The best order of 5 unequal ions on a ring

5 classical particles move on a circle of radius 1: 2 of kind A (charge q = 1), 1 of kind B (charge q = 3), 1 of kind C (charge q = 4) and 1 of kind D (charge q = 9). A pair at chord distance r adds qq′/r. Find the order in the ground state, and enclose its energy E₀.

Bounds, including the cost of other orders, are rounded outwards (lower ones down, upper ones up), and the closest rival's energy down and its slack up. Percentages come from the printed bounds.

Clusters first. Each pair is best off diametrically opposite, which gives AA 1 × 0.5, AB 2 × 1.5, AC 2 × 2, AD 2 × 4.5, BC 1 × 6, BD 1 × 13.5, CD 1 × 18. So E₀ ≥ 54. The sum of a triple's three such pair energies has the minimum (certified as below) AAB 3.954 (×1), AAC 5.032 (×1), AAD 10.305 (×1), ABC 10.611 (×2), ABD 21.231 (×2), ACD 26.573 (×2), BCD 42.503 (×1). Each pair lies in 3 triples, and dividing the total by 3 gives E₀ ≥ 59.54. The 5 clusters of 4, divided by 3, give 64.03.

In a fixed cyclic order a pair's angle θ stays between 0 and 2π, and with r = 2 sin(θ/2) its energy has a second derivative of at least (1/8)qq′. Under shifts δ with Σqδ = 0, the pairs' Taylor terms ½ × (1/8)qq′(δ − δ′)² add up to (9/8)Σqδ², as Σq = 18. So trial angles with net torques G (per radian) bound their whole order by E ≥ E_trial − Σ (2/9)G²/q. Take ABCAD at 0, 53, 131, 192, 277 degrees. For each later particle, a row gives the distance, the pair energy and the torque on that particle, each calculated from the angles.
A₁ | 0.892, 3.3617, 3.371 | 1.82, 2.1979, 0.501 | 1.989, 0.5028, −0.026 | 1.325, 6.7912, −3.838
B₂ | 1.259, 9.5341, 5.887 | 1.873, 1.6014, 0.299 | 1.854, 14.5602, −2.941
C₃ | 1.015, 3.9406, 3.345 | 1.913, 18.8225, 2.877
A₄ | 1.351, 6.6608, 3.635
particle | G | slack
A₁ | −0.008 | 1.4×10⁻⁵
B₂ | 0.126 | 0.0012
C₃ | 0.166 | 0.0015
A₄ | −0.017 | 6.4×10⁻⁵
D₅ | −0.267 | 0.0018
The rows' pair energies sum to 12.8536 + 25.6957 + 22.7631 + 6.6608. The minimum for ABCAD is therefore in [67.9686, 67.9733].

trial for ABCAD | lower | upper | gap/E₀
equal spacing | 63.7 | 68.9 | 7.7%
equilibrium rounded to 5° | 67.899 | 67.999 | 0.15%
equilibrium rounded to 1° | 67.9686 | 67.9733 | 0.0069%
equilibrium rounded to 0.1° | 67.970918 | 67.970947 | 4.3×10⁻⁵%
Measured from the final upper bound, the cluster bounds leave 21%, 12% and 5.8%.

The closest rival, ABDAC, taken at 0, 52, 158, 243, 303, has the torques 0.086, −0.16, 0.205, −0.082, −0.049, so it can't go below its energy less its slack, 68.098 − 0.007 = 68.091. Certifying all 6 orders (up to rotation and reflection) at their equilibria, in interval arithmetic, took under 0.01 s.
rank | order | spacings, each to the nearest degree | E, at least
1 | ABCAD | 53, 78, 61, 85, 83 | 67.970937
2 | ABDAC | 52, 107, 84, 60, 57 | 68.097
3 | AACBD | 35, 57, 79, 108, 82 | 68.144
4 | ABACD | 53, 51, 57, 116, 83 | 68.200
5 | AABCD | 35, 50, 78, 116, 81 | 68.275
6 | AABDC | 33, 50, 106, 116, 56 | 68.452
The first equilibrium's energy is at most 67.970938. So 67.970937 ≤ E₀ ≤ 67.970938, and the ground state is ABCAD. Any inequivalent order costs at least 0.12 more, about 0.18% of E₀.